Bound states of a waveguide dead end with one lead

· · · A · · ·
· B C D E F G
H I J K · · ↓
L M N · · · ·
· · O · · · ·

The lettered columns are 3, 3, 5, 5, 4, 4 and 5 wide, and the rows, from the top, 3, 4, 5, 4 and 5 high. The arrow continues its row or column to infinity. With hard walls, bound the eigenvalues λₙ of −∇² below the continuum.

Bounds are rounded outwards (lower ones down, upper ones up). Gaps and binding energies come from the printed numbers.

The lead is 5 wide, so the continuum's edge is π²/25 = 0.3947842. Hersch's method gives each shared border its own number p, and adds p∫ψ² over that border to the energy on one side and −p∫ψ² on the other, which changes nothing in total. Each piece then separates into intervals with these Robin coefficients at their ends (∞ at walls), and λ₁ is at least the lowest piece's level. The table gives each interval's two coefficients and its ground state, with rounded constants and coordinates measured within the piece, and adds up the exact levels, each rounded down.

piece | x ends: ground state | y ends: ground state | level ≥
A | (∞, ∞): sin(πx/5) | (−0.57, ∞): sinh(0.522(3−y)) | 0.394 − 0.273 = 0.121
B | (∞, −0.16): sin(0.395x) | (−0.3, ∞): sinh(0.198(4−y)) | 0.156 − 0.040 = 0.116
C | (0.16, 0.04): cos(0.185x − 0.71) | (−0.14, ∞): sin(0.275(4−y)) | 0.034 + 0.075 = 0.109
D | (−0.04, 0.71): sin(0.218(5−x) + 0.30) | (−0.04, 0.57): sin(0.250(4−y) + 0.41) | 0.047 + 0.062 = 0.109
E | (−0.71, 0.71): exp(−0.71x) | (∞, ∞): sin(πy/4) | −0.505 + 0.616 = 0.111
F | (−0.71, 0.48): cosh(0.711(4−x) + 0.82) | (∞, ∞): sin(πy/4) | −0.506 + 0.616 = 0.110
G | (−0.48, ∞): sinh(0.471(5−x)) | (0.53, ∞): sin(0.578(4−y)) | −0.223 + 0.334 = 0.111
H | (∞, −0.37): sinh(0.194x) | (0.16, ∞): sin(0.392(5−y)) | −0.038 + 0.153 = 0.115
I | (0.37, −0.09): sin(0.216x + 0.53) | (0.11, 0.3): cos(0.255y − 0.41) | 0.046 + 0.064 = 0.110
J | (0.09, 0.2): cos(0.223x − 0.38) | (0.22, 0.14): cos(0.248y − 0.73) | 0.049 + 0.061 = 0.110
K | (−0.2, ∞): (5−x) | (∞, 0.04): sin(0.338y) | 0.114
L | (∞, −0.28): sin(0.227x) | (∞, −0.16): sin(0.251y) | 0.051 + 0.062 = 0.113
M | (0.28, −0.12): sin(0.130x + 0.44) | (∞, −0.11): sin(0.307y) | 0.016 + 0.093 = 0.109
N | (0.12, ∞): sin(0.376(5−x)) | (0.53, −0.22): sinh(0.167y + 0.33) | 0.141 − 0.028 = 0.113
O | (∞, ∞): sin(πx/5) | (∞, −0.53): sinh(0.524y) | 0.394 − 0.276 = 0.118

The lead at G, with p = −0.53, has π²/25 − 0.53² ≥ 0.113. So λ₁ ≥ 0.109.

Cutting off a lead 1.5 widths down with a Robin wall of coefficient κ leaves a tail that costs at least its threshold minus κ². So λₙ is at least the smaller of that and the cut region's n-th level, which finite elements bound by Lehmann–Goerisch. The same functions, with tails that decay at the rate κ, give upper bounds. Binding is the edge minus the upper bound.

n | κ | lower | upper | binding/edge | gap/binding
1 | 0.5215 | 0.122675 | 0.122677 | 68.9% | 0.00074%
2 | 0.4149 | 0.222530 | 0.222533 | 43.6% | 0.0017%
3 | 0.2349 | 0.339547 | 0.339559 | 14.0% | 0.022%
4 | 0.124 | 0.379380 | 0.379400 | 3.90% | 0.13%

Neumann cuts at the arrows' tails leave level 5 at or above 0.4178, so exactly four levels lie below the edge. The maps give the trial probabilities in percent (uncertified), with the sign of ψ, or ± where both signs matter.

n = 1, with under 1% in the lead:
 ·  ·  · <1  ·  ·  ·
 ·  2 12  5 <1 <1 <1
 2 16 41  8  ·  ·  ·
 1  5  8  ·  ·  ·  ·
 ·  · <1  ·  ·  ·  ·

n = 2, with under 1% in the lead:
  ·   ·   ·  +1   ·   ·   ·
  ·  <1  +9 +24  +1  <1  <1
 −4 −13 ±11 +16   ·   ·   ·
 −3 −10  −8   ·   ·   ·   ·
  ·   ·  <1   ·   ·   ·   ·

n = 3, with under 1% in the lead:
  ·   ·   ·  +2   ·   ·   ·
  ·  −8 −16 +15  +1  <1  <1
 <1  ±9 ±14  +7   ·   ·   ·
 +1  +7 +17   ·   ·   ·   ·
  ·   ·  +3   ·   ·   ·   ·

n = 4, with under 1% in the lead:
  ·   ·   ·  −3   ·   ·   ·
  ·  <1  ±1 −16  −1  <1  <1
−12 −16 +19  ±3   ·   ·   ·
 −5  −5 +16   ·   ·   ·   ·
  ·   ·  +3   ·   ·   ·   ·